Borromean windows of AABC and its parts, in Yukawa wells

Particles move in the three-dimensional continuum at zero total momentum, with H = Σkᵢpᵢ² + gΣxᵢⱼ v(rᵢⱼ), p = −i∇ and v(r) = −exp(−r)/r. Here k = ħ²/2m is 1 for A, 1 for B and 1/4 for C, and x is 0 for AA, 1 for AB, 0.53 for AC and 0.5 for BC. Like particles are bosons. For AAB, AAC, ABC and AABC, numbered as written, bound the critical g above which H has negative spectrum. Which can be bound while none of their parts is?

Bounds are rounded outwards (lower ones down, upper ones up), which can only narrow a proved window. The table's ratios come from the printed bounds, and are also rounded outwards.

Counting nodes at zero energy shows that p² + gv first binds at g₀ ∈ [1.6798, 1.6799]. So a pair binds at g₀(kᵢ + kⱼ)/x, which is in [3.359, 3.360] for AB, [3.961, 3.963] for AC and [4.199, 4.200] for BC.
If the kinetic energy T is at least Σaᵢⱼpᵢⱼ², with each pᵢⱼ conjugate to rᵢⱼ, then H ≥ 0 for g ≤ g₀ min(a/x). The naive shares (kᵢ + kⱼ)/(number of bodies − 1) drop each pair's overall motion, and Hall and Post's (kᵢ + kⱼ)(mᵢ + mⱼ)/Σm do not. Better still, take a simplex with squared edges Dᵢⱼ, put (Dⱼₗ − Dᵢₗ)/2Dᵢⱼ of each spectator's pₗ into pᵢⱼ, match T whenever pᵢ = −pⱼ and the rest vanish, and tune D until a is nearly proportional to x. Shares and their equations are exact rationals, used unrounded, and decimals of a/x are rounded down. In the other direction, a trial state has negative energy above g = ⟨T⟩/⟨−Σxv⟩.

AAB. For AB, the naive a/x = 1 gives 1.679, and Hall and Post's 4/3 gives 2.239. Edges D₁₂ = 38 and D₁₃ = 26 give p₁₂ = (p₁ − p₂)/2 and p₁₃ = (p₁ − p₃)/2 − (3/13)p₂. Matching needs
a₁₂ + (361/338) a₁₃ = 2
(1/4) a₁₂ + (725/676) a₁₃ = 2
so T = (4/363) p₁₂² + (676/363) (p₁₃² + p₂₃²). Now a/x ≥ 1.862, and nothing binds up to 3.127. A Gaussian with ⟨r²⟩ ≈ (5.93, 4.05) has ⟨T⟩ ≤ 2.075 and ⟨Σxv⟩ ≤ −0.4102, so its energy is negative from g = 5.059.

AAC. For AC, the naive a/x = 1.179 gives 1.980, and Hall and Post's 1.965 gives 3.300. Edges D₁₂ = 61 and D₁₃ = 34 give p₁₂ = (p₁ − p₂)/2 and p₁₃ = (p₁ − p₃)/2 − (27/68)p₂. Matching needs
a₁₂ + (3721/2312) a₁₃ = 2
(1/4) a₁₂ + (4673/4624) a₁₃ = 5/4
so T = (29/1875) p₁₂² + (2312/1875) (p₁₃² + p₂₃²). Now a/x ≥ 2.326, and nothing binds up to 3.907. A Gaussian with ⟨r²⟩ ≈ (7.28, 4.05) has ⟨T⟩ ≤ 1.376 and ⟨Σxv⟩ ≤ −0.2174, so its energy is negative from g = 6.330.

ABC. For AB, AC and BC, the naive a/x = (1, 1.179, 5/4) gives 1.679, and Hall and Post's (2/3, 1.965, 25/12) gives only 1.119. Edges D₁₂ = 41, D₁₃ = 34 and D₂₃ = 35 give p₁₂ = (p₁ − p₂)/2 + (1/82)p₃, p₁₃ = (p₁ − p₃)/2 − (3/34)p₂ and p₂₃ = (p₂ − p₃)/2 − (1/10)p₁. Matching needs
a₁₂ + 0.3460 a₁₃ + (9/25) a₂₃ ≈ 2
0.2380 a₁₂ + a₁₃ + (4/25) a₂₃ ≈ 1.25
0.2623 a₁₂ + 0.1696 a₁₃ + a₂₃ ≈ 1.25
so T ≈ 1.465 p₁₂² + 0.7842 p₁₃² + 0.7327 p₂₃². Now a/x ≥ (1.464, 1.479, 1.465), and nothing binds up to 2.459. A Gaussian with ⟨r²⟩ ≈ (4.41, 3.73, 3.81) has ⟨T⟩ ≤ 1.654 and ⟨Σxv⟩ ≤ −0.4150, so its energy is negative from g = 3.986.

AABC. For AB, AC and BC, the naive a/x = (2/3, 0.7861, 5/6) gives 1.119, and Hall and Post's (4/7, 1.684, 25/14) gives only 0.959. Edges D₁₂ = 161, D₁₃ = 121, D₁₄ = 102 and D₃₄ = 84 give p₁₂ = (p₁ − p₂)/2, p₁₃ = (p₁ − p₃)/2 − (20/121)p₂ − (9/121)p₄, p₁₄ = (p₁ − p₄)/2 − (59/204)p₂ − (37/204)p₃ and p₃₄ = (p₃ − p₄)/2 − (19/168)(p₁ + p₂). Matching needs
a₁₂ + 0.8852 a₁₃ + 1.2457 a₁₄ ≈ 2
(1/4) a₁₂ + 1.1120 a₁₃ + 0.4759 a₁₄ + 0.3759 a₃₄ ≈ 2
(1/4) a₁₂ + 0.3382 a₁₃ + 1.0444 a₁₄ + 0.1497 a₃₄ ≈ 1.25
0.3623 a₁₃ + 0.2030 a₁₄ + a₃₄ ≈ 1.25
so T ≈ 0.007167 p₁₂² + 1.285 (p₁₃² + p₂₃²) + 0.6866 (p₁₄² + p₂₄²) + 0.6450 p₃₄². Now a/x ≥ (1.285, 1.295, 1.290), and nothing binds up to 2.158. A Gaussian with ⟨r²⟩ ≈ (6.03, 4.52, 3.85, 3.21) has ⟨T⟩ ≤ 2.537 and ⟨Σxv⟩ ≤ −0.7241, so its energy is negative from g = 3.504.

Sums of correlated Gaussians (their number and time in brackets) give upper bounds. A cluster also has negative spectrum once any part of it does, which gives the better upper bound 3.963 for AAC (from AC). The last column is the critical g relative to the g at which one of the cluster's pairs first binds, so it is at most 1.
cluster | critical g ≥ | ≤, small basis | ≤, large basis | ratio
AAB | 3.127 | 3.401 (8, 0.1 s) | 3.341 (32, 1 s) | [0.930, 0.995]
AAC | 3.907 | 3.982 (8, 0.1 s) | 3.968 (32, 1.0 s) | [0.985, 1.000]
ABC | 2.459 | 3.081 (8, 0.1 s) | 2.997 (32, 0.6 s) | [0.731, 0.893]
AABC | 2.158 | 2.787 (10, 0.3 s) | 2.739 (48, 4.2 s) | [0.642, 0.816]
AAB is bound with no bound part for 3.341 < g ≤ 3.359. For AAC no window below the pair's 3.961 is proved. ABC is bound with no bound part for 2.997 < g ≤ 3.359. AABC has negative spectrum before any pair does, but ABC is only excluded up to 2.459, so which of them binds first is undecided.